Foreseeing from small pieces where a 2-RDM bound needs help: one C–C σ bond and two C–N π bonds of cyanogen with its C2–C3 bond stretched to 2.65 Å

Cyanogen (C₂N₂, SMILES N#CC#N, with its heavy atoms numbered from the left), with its C2–C3 bond stretched from 1.38 to 2.65 Å. It lies along z. Bond lengths in Å: N1–C2, C3–N4 1.15. We keep 6 electrons in 6 localized RHF/6-31G orbitals, and freeze the other 20. Filled in the mean field: 1 = πy(N1–C2), 2 = πx(C3–N4), 3 = σ(C2–C3). Empty: 4 = σ*(C2–C3), 5 = πy*(N1–C2), 6 = πx*(C3–N4).

H = Σ h_pq E_pq + ½ Σ (pq|rs)(E_pq E_rs − δ_qr E_ps), where E_pq = a_p†a_q + b_p†b_q, and a and b annihilate up and down electrons. Our bounds are for this finite model, defined by these rounded integrals, with h_pq = h_qp, (pq|rs) = (qp|rs) = (rs|pq) and all others zero. All energies are in millihartree.
h11 = −1930, h22 = −1930, h33 = −2215, h44 = −2109, h55 = −1588, h66 = −1588, h15 = 149, h26 = −149
(11|11) = 528, (11|22) = 137, (11|33) = 296, (11|44) = 315, (11|55) = 531, (11|66) = 143, (22|22) = 528, (22|33) = 296, (22|44) = 315, (22|55) = 143, (22|66) = 531, (33|33) = 467, (33|44) = 472, (33|55) = 323, (33|66) = 323, (44|44) = 497, (44|55) = 344, (44|66) = 344, (55|55) = 556, (55|66) = 150, (66|66) = 556
(13|13) = 14, (14|14) = 13, (15|15) = 164, (23|23) = 14, (24|24) = 13, (26|26) = 164, (34|34) = 182, (35|35) = 25, (36|36) = 25, (45|45) = 23, (46|46) = 23
(11|15) = 37, (11|26) = 21, (11|34) = 110, (22|15) = −21, (22|26) = −37, (22|34) = −110, (33|15) = −80, (33|26) = 80, (44|15) = −79, (44|26) = 79, (55|15) = 24, (55|26) = 23, (55|34) = 125, (66|15) = −23, (66|26) = −24, (66|34) = −125
(13|14) = 13, (13|35) = −17, (13|45) = −17, (14|35) = −16, (14|45) = −15, (15|26) = −6, (15|34) = −44, (23|24) = −13, (23|36) = 17, (23|46) = −17, (24|36) = −16, (24|46) = 15, (26|34) = −44, (35|45) = 23, (36|46) = −23

We want to raise a lower bound on the energy E of the lowest singlet. In a large molecule, trying every condition would be too slow. Can small pieces of it, as in the method of increments, tell us which to add? The variational 2-RDM (two-electron reduced density matrix) lower bound, or bootstrap, is a semidefinite program. Its unknowns are the one- and two-body moments (expectation values), and it minimizes ⟨H⟩ under conditions that the true state meets. The moments that it finds, the minimizer, need not be those of any state. They can be taken real, and averaged over spin rotations and the changes of orbitals' signs that leave H unchanged. We start with the sum rules ⟨N⟩ = 6, ⟨E_pq N⟩ = 6⟨E_pq⟩ and ⟨S²⟩ = 0, and with ⟨O†O⟩ ≥ 0 for every O that removes two electrons (the P condition), adds two (Q) or moves one (G). At each step we try several further conditions, and keep the cheapest that gains at least half as much as the best.

For orbital 1, say, n1 = E11, m1 = 2 − n1, S1 is its spin, and z1, s1 and d1 project on zero, single and double occupation. A configuration lists the number of electrons in each orbital. The upper bound comes from a truncated configuration-interaction (CI) trial state, here CI in the configurations 222000, 220200, 022020, 202002, 121110, 211101, 020220, 200202, 002022, 011121, 101112 and 000222, at −7911.236. Its main configurations, with their weights rounded down, are 222000 79.1%, 220200 11.7%, 022020 2.9%, 202002 2.9%, 121110 1.0%, 211101 1.0%. We build several such states with the help of full CI, which is affordable here, and pick one with a small error. Full CI also guides the search, by showing how much is left to gain. Numbers are computed in floating point unless they are called proved. Proved bounds are rounded outwards. Unproved energies and gains can be off by 1 in their last digit, as we round them so that they add up. Working uses the printed numbers, an expectation value given without working uses the unrounded moments, and a 0 may be a small number rounded.

We group each empty orbital with the filled one with which it has the largest exchange integral (pq|pq), which gives {1,5}, {2,6} and {3,4}. A piece is a few of these groups, with the other orbitals frozen at their mean-field occupations. P, Q and G are exact for two electrons or two holes, so the error starts with pairs of groups. We compare them with the lowest singlet of each such piece that has two to four empty orbitals.
piece | filled orbitals | largest integral that excites both | gap
{1,2,5,6} | πy(N1–C2) and πx(C3–N4) | (15|26) = −6 | 0.014
{1,3,4,5} | πy(N1–C2) and σ(C2–C3) | (15|34) = −44 | 3.996
{2,3,4,6} | πx(C3–N4) and σ(C2–C3) | (26|34) = −44 | 3.996
If these errors simply added, the whole bound's would be 8.006.

Step 1. P, Q and G give −7921.550, which leaves a gap of 10.314. We show a few of the moments, rounded, in units of 10⁻⁴. We mostly pick ones that differ a lot from the trial state's, or that a test below depends on.
moment | meaning | trial state | minimizer
d4 | σ*(C2–C3) doubly occupied | 1271 | 1233
d6 | πx*(C3–N4) doubly occupied | 357 | 426
m3n4 | holes in σ(C2–C3) times electrons in σ*(C2–C3) | 5296 | 5400
S1·S4 | spin correlation of πy(N1–C2) and σ*(C2–C3) | −21 | −111
S2·S4 | spin correlation of πx(C3–N4) and σ*(C2–C3) | −21 | −111
S4·S6 | spin correlation of σ*(C2–C3) and πx*(C3–N4) | −75 | −95
E51E43 | electrons from πy(N1–C2) to πy*(N1–C2) and from σ(C2–C3) to σ*(C2–C3) | 622 | 1085
Against the trial state, the minimizer changes the terms of H that move no electrons by +10.54. Among the others, it saves most on moving two electrons from πy(N1–C2) and σ(C2–C3) to σ*(C2–C3) and πy*(N1–C2) (−4.87), then two electrons from πx(C3–N4) and σ(C2–C3) to σ*(C2–C3) and πx*(C3–N4) (−4.87), then an electron from σ(C2–C3) to σ*(C2–C3) (−3.20).
With K = n4 + n5 + n6 electrons excited, ⟨K(K − 1)⟩/⟨K⟩ would be 1 for double excitations alone. It is 1.22 in the trial state and 1.47 in the minimizer, whose excitations come in larger bunches.

To find the numbered tests, we scan thousands of simple inequalities at the minimizer, and pick a few that it breaks, favouring short ones with a large estimated gain.

(1) W = 2 S4·S6 + S1·S6 vanishes unless πx*(C3–N4) has an unpaired electron. If only orbital 4 has one too, W ≥ −3/2, and if only 1 has, W ≥ −¾. If both have, W is ¾ in the quartet and −¾ ± ½√3 in the doublets. So, rounding down, W ≥ −(13/8) s6.
⟨(13/8) s6 + 2 S4·S6 + S1·S6⟩ = (13/8)(52) + 2(−95) + (−18) = −123.5, which is impossible. The trial state gives 22.5.

(2) X = n4 − m3, the electrons in σ(C2–C3) and σ*(C2–C3) less 2, takes integer values, so X² ≥ X.
⟨X⟩ = ⟨n4 − m3⟩ = 2999 − 2748 = 251
⟨X²⟩ = ⟨m3 + n4 + 2 z3 + 2 d4 − 2 m3n4⟩ = 2748 + 2999 + 2(1297) + 2(1233) − 2(5400) = 7
⟨½X(X − 1)⟩ = ½(7) − ½(251) = −122, which is impossible. The trial state gives 0.

Erdahl's T1 condition is ⟨O†O + OO†⟩ ≥ 0 for any sum O of products of three annihilators. The three-body terms cancel. T2 is like T1, but for products of a creator followed by two annihilators. Braces limit O to some orbitals. Doublet or quartet limits O to that spin. We can ask that a few orbitals have a positive reduced density matrix, with only the electron numbers and spins that the other orbitals can complete. Its higher moments are new unknowns, shared with any other condition on those orbitals.
A condition's cost is its number of Lagrange multipliers: one for an equation or inequality, and r(r + 1)/2 for each spin block with r rows, which makes 2034 for P, Q and G. Its gain is the rise in the bound when we add it and solve again. Its gain in its piece is defined in the same way, for the piece made of its own orbitals, with the conditions kept so far that lie there.
condition | cost | gain in its piece | gain
T1 on {1,2,5,6} | 220 | 0.006 | 0.996
quartet T2 on {1,2,5,6} | 300 | 0.006 | 0.121
quartet T2 on {1,3,4,5} | 300 | 3.716 | 3.265
quartet T2 on {2,3,4,6} | 300 | 3.716 | 3.265
density matrix of {1,3,4,5} | 860 | 3.996 | 4.877
density matrix of {2,3,4,6} | 860 | 3.996 | 4.877
We keep quartet T2 on {1,3,4,5}, and the gap falls to 7.049.

Step 2.
moment | meaning | trial state | minimizer
d6 | πx*(C3–N4) doubly occupied | 357 | 425
m2m3 | holes in πx(C3–N4) times holes in σ(C2–C3) | 311 | 635
S1·S6 | spin correlation of πy(N1–C2) and πx*(C3–N4) | 0 | −32
S2·S5 | spin correlation of πx(C3–N4) and πy*(N1–C2) | 0 | −54
E42E63 | electrons from πx(C3–N4) to σ*(C2–C3) and from σ(C2–C3) to πx*(C3–N4) | 1348 | 1770

The negative eigenvalues of the whole T1 matrix, over spin orbitals, add up to −1413 in those units, with most weight on products of the orbitals 346 (19%), 236 (19%), 344 (7%) and 226 (7%). Those of T2 add up to −6951, led by 3†34 (8%), 6†26 (6%), 6†36 (6%) and 6†46 (5%).

(3) The spin of πx*(C3–N4) can't pair fully with πy(N1–C2) and σ*(C2–C3) at once. They have spin j ≤ 1, and its product with a spin ½ is at least −(j + 1)/2. So S6·(S1 + S4) ≥ −s6.
⟨s6 + S1·S6 + S4·S6⟩ = 71 + (−32) + (−96) = −57, which is impossible. The trial state gives 31.

(4) The spin of σ*(C2–C3) can couple to πx*(C3–N4) only while that holds one electron, and S4·S6 is −¾ in a singlet and ¼ in a triplet. So S4·S6 ≥ −¾ s6.
⟨¾ s6 + S4·S6⟩ = ¾(71) + (−96) ≈ −43, which is impossible. The trial state gives 4.6.

T2′ extends T2 by letting each of its two squares add its own single annihilators, on any of the same orbitals, to O.
condition | cost | gain in its piece | gain
T1 on {2,3,4,6} | 220 | 3.716 | 3.795
density matrix of {1,2,5,6} | 860 | 0.014 | 1.429
density matrix of {1,3,4,5} | 860 | 0.281 | 1.612
density matrix of {2,3,4,6} | 860 | 3.996 | 4.511
T2′ on {1,2,5,6} | 2928 | 0.013 | 0.169
T2′ on {2,3,4,6} | 2928 | 3.956 | 3.869
We keep T1 on {2,3,4,6}, and the gap falls to 3.254.

Step 3.
moment | meaning | trial state | minimizer
d5 | πy*(N1–C2) doubly occupied | 357 | 360
m1n5 | holes in πy(N1–C2) times electrons in πy*(N1–C2) | 1534 | 1587
S1·S6 | spin correlation of πy(N1–C2) and πx*(C3–N4) | 0 | −30
S2·S5 | spin correlation of πx(C3–N4) and πy*(N1–C2) | 0 | −27
E51E43 | electrons from πy(N1–C2) to πy*(N1–C2) and from σ(C2–C3) to σ*(C2–C3) | 622 | 1026

(5) X = m1 − n5, or 2 less the electrons in πy(N1–C2) and πy*(N1–C2), takes integer values, so X² ≥ X.
⟨X⟩ = ⟨m1 − n5⟩ = 873 − 845 = 28
⟨X²⟩ = ⟨m1 + n5 + 2 z1 + 2 d5 − 2 m1n5⟩ = 873 + 845 + 2(370) + 2(360) − 2(1587) = 4
⟨½X(X − 1)⟩ = ½(4) − ½(28) = −12, which is impossible. The trial state gives 0.

condition | cost | gain in its piece | gain
quartet T2 on {2,3,4,6} | 300 | 0.000 | 0.000
density matrix of {1,2,5,6} | 860 | 0.014 | 0.493
density matrix of {1,3,4,5} | 860 | 0.281 | 1.417
density matrix of {2,3,4,6} | 860 | 0.281 | 0.716
T2′ on {1,2,5,6} | 2928 | 0.013 | 0.041
T2′ on {2,3,4,6} | 2928 | 0.240 | 0.199
The last addition has cut the gain of T2′ on {2,3,4,6} from 3.869 to 0.199. We keep the density matrix of {1,3,4,5}, and the gap falls to 1.837.

At three of the three steps, a condition with the largest gain in its piece also gained most in the whole. But at one of those steps it shared that largest gain with one that did worse in the whole. These three additions cost 1380. Leaving out each addition in turn would lose 0.000, 3.600 and 1.417. So quartet T2 on {1,3,4,5} could now be dropped. For comparison, P, Q and G would leave 2.211 with all of T1 at a cost of 2695, or 0.922 with all of T2′ at a cost of 30201.

For the conditions that we kept, the Lagrange multipliers write H as a constant plus terms with nonnegative expectation values (a sum-of-squares certificate, too long to print). Rounding them and the trial state, checking in exact arithmetic and rounding the result outwards proves −7913.073 ≤ E ≤ −7911.235.
Evaluating the certificate in the trial state shows where the remaining gap is, rounded so as to add up: 0.230 in P, 0.028 in Q, 0.701 in G, 0.350 in T1 on {2,3,4,6} and 0.528 in the density matrix of {1,3,4,5}. The other condition has under 0.001. Full CI gives −7911.947, so 0.711 of the gap is the trial state's own error.